Whole electrons as constraints: PbN as its bond stretches, (7e, 7o)

The bond length is set to r = 2.1, 4.2, 5.2 and 6.7 Å. At each point H is the Coulomb Hamiltonian of 7 electrons in the 7 active orbitals of a ²B₂ CASSCF/def2-SVP (core potential on Pb) solution, with 11 inner orbitals (6 a₁, 1 a₂, 2 b₁, 2 b₂) kept full. This finite model is defined by its integrals in double precision, and its lower bounds say nothing about the continuum.

The active orbitals are rotated to diagonalize their Löwdin population on one side of the bond, A (Pb), assigned to A if that exceeds ½, and made natural within each side. At 6.7 Å, A has orbitals 1, 2, 3 and 4 of these (C2v labels):
1 (a₁): Pb 6sσ
2 (b₁): Pb 6pπ
3 (a₁): Pb 6pσ
4 (b₂): Pb 6pπ
5 (a₁): N 2pσ
6 (b₁): N 2pπ
7 (b₂): N 2pπ

E(r) is H's lowest doublet eigenvalue, in millihartree (mEh) from −246.213 hartree, and the stretching energy is E(6.7 Å) − E(2.1 Å). Do the density-matrix lower bounds share out fractions of an electron, and what does it buy to forbid that?

Energy bounds are rounded outwards (lower ones down, upper ones up). The gaps and percentages that follow come from the printed numbers, and are rounded up where marked ≤.

⟨H⟩ is linear in the one- and two-electron density matrices (the moments), so its minimum under conditions that every state obeys is a lower bound, here certified in interval arithmetic. The minimizing moments are called the optimum. With annihilators a, occupations n = a†a and their total N, ⟨B†B⟩ ≥ 0 for any linear combination B of monomials aa (D), a†a† (Q) or a†a (G). For aaa (T1) or a†aa (T2), the three-electron terms cancel in ⟨B†B + BB†⟩ ≥ 0. With S_z = S = 1/2, the sum rules are ⟨X(N↑ − 4)⟩ = ⟨X(N↓ − 3)⟩ = ⟨XS₊⟩ = 0 for X = 1 or a†a.

A count K, meaning a sum of occupations with integer coefficients, has integer eigenvalues, so ⟨(K − j)(K − j − 1)⟩ ≥ 0 for every whole j. This cut is linear in the moments. It says that if ⟨K⟩ has the fractional part f, then K's variance is at least f(1 − f), where G only asks for 0.

Full CI gives a numerically exact trial state Ψ, and a stretching energy of 40.223 mEh. Each lower bound below is followed by its gap to the trial energy, as a share of that. N_A counts the active electrons on A, and is listed by its mean and variance (rounded and uncertified).
r | E ≤ | N_A in Ψ | E ≥ by DQG | its N_A | E ≥ by DQG+T1+T2 | its N_A
2.1 Å | 0.190 | 3.668, 0.459 | −17.59 (44%) | 3.661, 0.412 | −1.119 (3.3%) | 3.670, 0.449
4.2 Å | 39.915 | 3.997, 0.008 | 37.36 (6.4%) | 3.990, 0.009 | 39.902 (0.032%) | 3.997, 0.008
5.2 Å | 40.325 | 4.000, 0.001 | 38.450 (4.7%) | 3.999, 0.001 | 40.324 (≤ 0.0025%) | 4.000, 0.001
6.7 Å | 40.413 | 4.000, 0.000 | 38.600 (4.5%) | 4.000, 0.000 | 40.412 (≤ 0.0025%) | 4.000, 0.000
At 6.7 Å neither optimum clearly breaks the cut for N_A, but other counts can still be too sharp.

At 6.7 Å, Ψ has the leading weights |2110111⟩ 0.989, |0112111⟩ 0.011 (digits are occupations), and the mean occupations 1.98, 1.00, 1.00, 0.02, 1.00, 1.00, 1.00. The DQG optimum has 1.97, 1.00, 1.00, 0.03, 1.00, 1.00, 1.00. A search over coefficients 0 and ±1 now adds, at first one at a time, cuts that are violated by over 0.001 (n with no arrow counts both spins). Each line describes the optimum under the cuts above it, only the first few are shown, and a sum marked ≈ was taken before rounding. From DQG, each line's cut is the best of up to six tried.

From DQG, where E ≥ 38.600:
K = n₂↓ + n₃↓ + n₄↑ + n₅↓ + n₆↓ + n₇↓ − n₂↑ − n₃↑ − n₄↓ − n₆↑ − n₇↑ has the mean −0.229 and the variance 0.151, below 0.771×0.229 = 0.177 (in Ψ, −0.222 and 0.173). Imposing ⟨K(K + 1)⟩ ≥ 0 gains next to nothing.
K = n₁↑ + n₂↓ + n₄↑ − n₁↓ − n₄↓ has the mean 0.657 and the variance 0.206, below 0.657×0.343 = 0.225 (in Ψ, 0.667 and 0.222). Imposing ⟨K(K − 1)⟩ ≥ 0 gives E ≥ 38.623, with 1.3% of the gap closed so far.
K = n₁↑ + n₃↓ + n₄↑ − n₁↓ − n₄↓ has the mean 0.661 and the variance 0.197, below 0.661×0.339 = 0.224 (in Ψ, 0.667 and 0.222). Imposing ⟨K(K − 1)⟩ ≥ 0 gives E ≥ 38.662, with 3.4% of the gap closed so far.
K = n₁↓ + n₂ + n₃↑ + n₄↑ − n₁↑ − n₄↓ has the mean 1.344 and the variance 0.211, below 0.344×0.656 = 0.226 (in Ψ, 1.333 and 0.222). Imposing ⟨(K − 1)(K − 2)⟩ ≥ 0 gains next to nothing.
K = n₁↓ + n₂↑ + n₃ + n₄↑ − n₁↑ − n₄↓ has the mean 1.344 and the variance 0.203, below 0.344×0.656 = 0.226 (in Ψ, 1.333 and 0.222). Imposing ⟨(K − 1)(K − 2)⟩ ≥ 0 gives E ≥ 38.676, with 4.2% of the gap closed so far.

At 4.2 Å, the orbitals are 1 [Pb 6sσ, a₁], 2 [Pb 6pπ, b₁], 3 [Pb 6pσ, a₁], 4 [Pb 6pπ, b₂], 5 [N 2pσ, a₁], 6 [N 2pπ, b₁] and 7 [N 2pπ, b₂], with the first 4 on A. Ψ has the leading weights |2110111⟩ 0.981, |0112111⟩ 0.011, |2100211⟩ 0.0052, |2120011⟩ 0.0022, and the mean occupations 1.98, 1.00, 1.00, 0.02, 1.00, 1.00, 1.00. The DQG optimum has 1.97, 1.00, 0.99, 0.03, 1.01, 1.00, 1.00.

From DQG, where E ≥ 37.36:
K = n₁↑ + n₂↓ + n₄↑ + n₆ + n₇ − n₁↓ − n₄↓ has the mean 2.652 and the variance 0.189, below 0.652×0.348 = 0.227 (in Ψ, 2.667 and 0.222). Imposing ⟨(K − 2)(K − 3)⟩ ≥ 0 gives E ≥ 37.37, with 0.4% of the gap closed.
K = n₁↓ + n₂↑ + n₆ + n₇ − n₁↑ has the mean 2.351 and the variance 0.204, below 0.351×0.649 = 0.228 (in Ψ, 2.333 and 0.222). Imposing ⟨(K − 2)(K − 3)⟩ ≥ 0 gives E ≥ 37.40, with 1.6% of the gap closed so far.
K = n₁↑ + n₃↓ + n₅↓ + n₇↓ − n₁↓ − n₂↑ − n₃↑ − n₆↑ has the mean −0.332 and the variance 0.194, below 0.668×0.332 = 0.222 (in Ψ, −0.333 and 0.223). Imposing ⟨K(K + 1)⟩ ≥ 0 gives E ≥ 37.43, with 2.7% of the gap closed so far.
K = n₁↓ + n₃↑ + n₄↓ + n₅ + n₇ − n₁↑ − n₂ − n₄↑ − n₆ has the mean 0.340 and the variance 0.178, below 0.340×0.660 = 0.224 (in Ψ, 0.336 and 0.223). Imposing ⟨K(K − 1)⟩ ≥ 0 gives E ≥ 37.45, with 3.5% of the gap closed so far.

The lower bounds after up to 87 such cuts each (at most 12 a round), with the share of each gap that the cut for N_A alone closes, and that all of them close (– if the search found none violated by over 0.001 at the start, or there was no gap):
r | DQG and cuts | N_A alone | all cuts | DQG+T1+T2 and cuts | N_A alone | all cuts
2.1 Å | −16.95 (43%) | – | 3.6% | −1.119 (3.3%) | – | –
4.2 Å | 37.47 (6.1%) | – | 4.3% | 39.902 (0.032%) | – | –
5.2 Å | 38.541 (4.4%) | – | 4.9% | 40.324 (≤ 0.0025%) | – | –
6.7 Å | 38.682 (4.3%) | – | 4.5% | 40.412 (≤ 0.0025%) | – | –

At 6.7 Å, DQG with cuts (17 s, the whole search included) is still looser than DQG+T1+T2 without (4.0 s). In this orbital space the stretching energy is at least 38.600 − 0.190 = 38.41 mEh by DQG, and at least 40.412 − 0.190 = 40.222 by DQG+T1+T2.